The best order of 6 unequal ions on a ring

6 classical particles move on a circle of radius 1: 3 of kind A (charge q = 1), 2 of kind B (charge q = 4) and 1 of kind C (charge q = 6). A pair at chord distance r adds qq′/r. Find the order in the ground state, and enclose its energy E₀.

Bounds, including the cost of other orders, are rounded outwards (lower ones down, upper ones up), and the closest rival's energy down and its slack up. Percentages come from the printed bounds.

Clusters first. Each pair is best off diametrically opposite, which gives AA 3 × 0.5, AB 6 × 2, AC 3 × 3, BB 1 × 8, BC 2 × 12. So E₀ ≥ 54.5. The sum of a triple's three such pair energies has the minimum (certified as below) AAA 1.732 (×1), AAB 5.032 (×6), AAC 7.158 (×3), ABB 13.321 (×3), ABC 18.665 (×6), BBC 36.823 (×1). Each pair lies in 4 triples, and dividing the total by 4 gives E₀ ≥ 60.54. The 15 clusters of 4, divided by 6, give 65.41. The 6 clusters of 5, divided by 4, give 69.67.

In a fixed cyclic order a pair's angle θ stays between 0 and 2π, and with r = 2 sin(θ/2) its energy has a second derivative of at least (1/8)qq′. Under shifts δ with Σqδ = 0, the pairs' Taylor terms ½ × (1/8)qq′(δ − δ′)² add up to (17/16)Σqδ², as Σq = 17. So trial angles with net torques G (per radian) bound their whole order by E ≥ E_trial − Σ (4/17)G²/q. Take ABABAC at 0, 57, 113, 168, 225, 293 degrees. For each later particle, a row gives the distance, the pair energy and the torque on that particle, each calculated from the angles.
A₁ | 0.954, 4.1915, 3.86 | 1.668, 0.5996, 0.198 | 1.989, 2.011, 0.106 | 1.848, 0.5412, −0.112 | 1.104, 5.4354, −4.106
B₂ | 0.939, 4.2601, 4.006 | 1.648, 9.7073, 3.336 | 1.989, 2.011, 0.106 | 1.766, 13.5908, −3.613
A₃ | 0.923, 4.3314, 4.16 | 1.658, 0.6031, 0.203 | 2, 3, 0
B₄ | 0.954, 4.1915, 3.86 | 1.774, 13.5286, 3.521
A₅ | 1.118, 5.3649, 3.977
particle | G | slack
A₁ | 0.054 | 0.00069
B₂ | 0.025 | 3.7×10⁻⁵
A₃ | −0.159 | 0.0059
B₄ | 0.221 | 0.0029
A₅ | 0.08 | 0.0015
C₆ | −0.221 | 0.0019
The rows' pair energies sum to 12.7787 + 29.5692 + 7.9345 + 17.7201 + 5.3649. The minimum for ABABAC is therefore in [73.354, 73.368].

trial for ABABAC | lower | upper | gap/E₀
equal spacing | 72.0 | 73.7 | 2.3%
equilibrium rounded to 5° | 73.01 | 73.44 | 0.59%
equilibrium rounded to 1° | 73.354 | 73.368 | 0.019%
equilibrium rounded to 0.1° | 73.36517 | 73.36530 | 0.00018%
Measured from the final upper bound, the cluster bounds leave 26%, 17%, 11% and 5.0%.

The closest rival, AABBAC, taken at 0, 33, 88, 170, 228, 295, has the torques −0.046, 0.149, −0.269, 0.283, −0.153, 0.036, so it can't go below its energy less its slack, 73.490 − 0.021 = 73.469. Certifying all 6 orders (up to rotation and reflection) at their equilibria, in interval arithmetic, took under 0.01 s.
rank | order | spacings, each to the nearest degree | E, at least
1 | ABABAC | 57, 56, 56, 57, 67, 67 | 73.36527
2 | AABBAC | 33, 54, 83, 57, 67, 65 | 73.488
3 | AABABC | 33, 54, 56, 56, 96, 65 | 73.586
4 | AABACB | 32, 54, 57, 67, 96, 54 | 73.630
5 | AAABBC | 32, 31, 53, 83, 97, 64 | 73.814
6 | AAABCB | 31, 31, 53, 96, 96, 53 | 73.963
The first equilibrium's energy is at most 73.36528. So 73.36527 ≤ E₀ ≤ 73.36528, and the ground state is ABABAC. Any inequivalent order costs at least 0.12 more, about 0.16% of E₀.